A relativistic kinetic energy with a linear-plus-cubic potential on the line

(a) A particle on the line has H = √(p² + M²) + V with M = 1/2 and V = |x|³ + |x| (ħ = c = 1). Enclose its lowest energy E₀ among odd states.
(b) As in (a), with M = 1.

Bounds are rounded outwards (lower ones down, upper ones up), and Kato's constant is rounded down. Gaps and percentages come from the rounded numbers as printed.

(a) Writing ψ = xf(|x|) makes f a radial function in 3 dimensions, on which |p| acts as it does there. As e^(−t|p|) preserves positivity, Barta's |p| ≥ (|p|φ)/φ holds for φ > 0. On the Poisson kernel b(b² + x²)^(−2), and on its integral over b, |p| acts as −∂/∂b. Take x > 0, since all terms are even. By Cauchy–Schwarz, √(p² + M²) ≥ k|p| + M√(1 − k²) for 0 ≤ k ≤ 1.

Kato's inequality has the constant 2/π > 5/8 here, so |p| ≥ (5/8)/x. With k = 12/13 and U = V + (12/13)((5/8)/x),
  x(U − 7/4) = x⁴ + x² − 7x/4 + 15/26 = x(x − 1/2)²(x + 1) + (7/4)(x − 4/7)² + 1/182 ≥ 0
so E₀ ≥ 7/4 + 5/26 = 101/52 > 1.94.

φ = (1/4 + x²)^(−1) gives |p| ≥ 1/(1/4 + x²). With k = 24/25 and U = V + (24/25)(1/(1/4 + x²)),
  (4x² + 1)(U − 117/50) = 4x⁵ + 5x³ − 234x²/25 + x + 3/2 = (x − 7/10)²(4x³ + 28x²/5 + 272x/25 + 3401/1375) + (36/55)(x − 199/300)² ≥ 0
so E₀ ≥ 117/50 + 7/50 = 62/25 = 2.48.

φ = (1 + x²)^(−2) gives |p| ≥ (3 − x²)/(1 + x²). With k = 24/25 and U = V + (24/25)((3 − x²)/(1 + x²)),
  (x² + 1)(U − 66/25) = x⁵ + 2x³ − 18x²/5 + x + 6/25 = x(x − 2/3)²(x² + 4x/3 + 10/3) + (34/135)(x − 65/68)² + 907/91800 ≥ 0
so E₀ ≥ 66/25 + 7/50 = 139/50 = 2.78.

Upper bound. The state f = e^(−a²x²/2) has ⟨H⟩ ≤ √(3a²/2 + 1/4) + 4/(√π·a³) + 2/(√π·a), by concavity of the root. That is least near a = 1.70, and a = 5/3 gives E₀ ≤ √159/6 + 108/(125√π) + 6/(5√π) < 3.27.

So 2.78 ≤ E₀ ≤ 3.27, a gap of 19% of the height above M + min V (2.61). Numerically (uncertified) E₀ ≈ 3.113. On the same scale the lower bounds 1.94, 2.48 and 2.78 miss it by 45%, 24% and 13%, and the upper by 6.0%.

(b) Kato's inequality has the constant 2/π > 5/8 here, so |p| ≥ (5/8)/x. With k = 4/5 and U = V + (4/5)((5/8)/x),
  x(U − 8/5) = x⁴ + x² − 8x/5 + 1/2 = (x − 1/2)²(x² + x + 31/20) + (1/5)(x − 3/4)² ≥ 0
so E₀ ≥ 8/5 + 3/5 = 11/5 = 2.2.

φ = (1/4 + x²)^(−1) gives |p| ≥ 1/(1/4 + x²). With k = 4/5 and U = V + (4/5)(1/(1/4 + x²)),
  (4x² + 1)(U − 52/25) = 4x⁵ + 5x³ − 208x²/25 + x + 28/25 = (x − 2/3)²(4x³ + 126x²/25 + 981x/100 + 63/25) + 22x⁴/75 + 119x³/900 ≥ 0
so E₀ ≥ 52/25 + 3/5 = 67/25 = 2.68.

φ = (1 + x²)^(−2) gives |p| ≥ (3 − x²)/(1 + x²). With k = 12/13 and U = V + (12/13)((3 − x²)/(1 + x²)),
  (x² + 1)(U − 77/30) = x⁵ + 2x³ − 1361x²/390 + x + 79/390 = (x − 2/3)²(x³ + 4x²/3 + 10x/3 + 1271/3510) + 7x/5265 + 263/6318 ≥ 0
so E₀ ≥ 77/30 + 5/13 = 1151/390 > 2.95.

Upper bound. The state f = e^(−a²x²/2) has ⟨H⟩ ≤ √(3a²/2 + 1) + 4/(√π·a³) + 2/(√π·a), by concavity of the root. That is least near a = 1.74, and a = 5/3 gives E₀ ≤ √186/6 + 108/(125√π) + 6/(5√π) < 3.44.

So 2.95 ≤ E₀ ≤ 3.44, a gap of 21% of the height above M + min V (2.31). Numerically (uncertified) E₀ ≈ 3.312. On the same scale the lower bounds 2.20, 2.68 and 2.95 miss it by 48%, 27% and 16%, and the upper by 5.5%.